A particle in a polyiamond of 18 triangles

·· ·· ·· ▲A ·· ·· ·· ·· ··
·· ·· ▲B ▼C ▲D ▼E ▲F ·· ··
▼G ▲H ▼I ▲J ▼K ▲L ▼M ▲N ▼O
·· ▼P ▲Q ▼R ·· ·· ·· ·· ··

These equilateral triangles of side 1 are joined along their common edges. Bound the lowest eigenvalue λ₁ of the continuum −∇² with hard walls. How fast do the bounds converge?

Bounds are rounded outwards (lower ones down, upper ones up), and the tabulated levels μ are rounded down. Gaps and errors come from the printed numbers.

The area is 9√3/2, so Faber–Krahn gives λ₁ ≥ 2.331. Along the three lattice directions, chord lengths ℓ are at most (5, 3, 3) in K; (3, 3, 3) in C and D; (5, 3, 2) in H, I, J and L. Each chord costs at least π²/ℓ², |∇ψ|² is 2/3 of the three squared derivatives' sum, and no triangle, listed or not, has a smaller Σ1/ℓ² than the first, so λ₁ ≥ (2π²/3)(1/25 + 1/9 + 1/9) ≥ 1.725.

Crouzeix–Raviart functions are linear on each triangle and match only at edge midpoints. Their lowest level μ obeys μu = 16u − 4s, where s sums u over the other edges of an edge's two triangles. By Collatz–Wielandt, the largest s/u for any positive u on the 20 inner edges bounds μ from below:

edge | u | s | s/u ≤
AC | 36 | 50 + 68 = 118 | 3.278
BC | 50 | 36 + 60 + 68 = 164 | 3.280
BI | 60 | 50 + 63 + 82 = 195 | 3.250
CD | 68 | 36 + 50 + 53 + 82 = 221 | 3.250
DE | 53 | 68 + 82 + 23 = 173 | 3.265
DK | 82 | 68 + 53 + 87 + 61 = 269 | 3.281
EF | 23 | 53 + 22 = 75 | 3.261
FM | 22 | 23 + 31 + 18 = 72 | 3.273
GH | 30 | 63 + 34 = 97 | 3.234
HI | 63 | 60 + 30 + 34 + 82 = 206 | 3.270
HP | 34 | 30 + 63 + 18 = 111 | 3.265
IJ | 82 | 60 + 63 + 87 + 59 = 269 | 3.281
JK | 87 | 82 + 82 + 59 + 61 = 284 | 3.265
JR | 59 | 82 + 87 + 24 = 193 | 3.272
KL | 61 | 82 + 87 + 31 = 200 | 3.279
LM | 31 | 22 + 61 + 18 = 101 | 3.259
MN | 18 | 22 + 31 + 6 = 59 | 3.278
NO | 6 | 18 | 3.000
PQ | 18 | 34 + 24 = 58 | 3.223
QR | 24 | 59 + 18 = 77 | 3.209

So μ ≥ 16 − 4×269/82 = 118/41, from DK and IJ. Liu's bound 1/λ₁ ≤ 1/μ + (0.1893h)² allows for what such functions miss on triangles of side h. With h = 1 it gives λ₁ ≥ 2.608. From above, take a continuous piecewise linear ψ with these values on the lattice with h = 1/2, where dots lie on the wall:

                 ·
               ·   ·
             ·   5   ·   ·   ·
           ·  10  13  10   6   ·
 ·   ·   ·  12  18  17  12   6   ·   ·   ·
   ·   4  11  17  16  11   7   3   1   ·
     ·   7  12  11   ·   ·   ·   ·   ·
       ·   5   6   ·
         ·   ·   ·

With Σψ² = 2604 and Σψψ′ = 6114 over neighbouring pairs, λ₁ ≤ 32(7812 − 6114)/(7812 + 6114) ≤ 3.902. On finer meshes, the same two methods give:

h | edges | μ | lower | upper | gap/upper | time
1/2 | 94 | 3.32955 | 3.2331 | 3.8981 | 17% | 9 ms
1/4 | 404 | 3.46672 | 3.4400 | 3.6386 | 5.5% | 20 ms
1/8 | 1672 | 3.512356 | 3.50546 | 3.56635 | 1.7% | 40 ms
1/16 | 6800 | 3.527491 | 3.52575 | 3.54492 | 0.54% | 0.4 s (also bounding λ₂ to λ₅)

Given λ₂ ≥ 6.03 from the last mesh, Lehmann–Goerisch with 1705 quartic functions narrows this to 3.535137 ≤ λ₁ ≤ 3.535204.

Against λ₁ ≈ 3.53517, halving h divides the lower bound's error by 3.17, 3.20 and 3.15 in turn, and the upper bound's by 3.51, 3.32 and 3.20. The widest corners are 240°, where ψ grows as r^(3/4), so the factor should tend to 2^(3/2) = 2.83 rather than 4.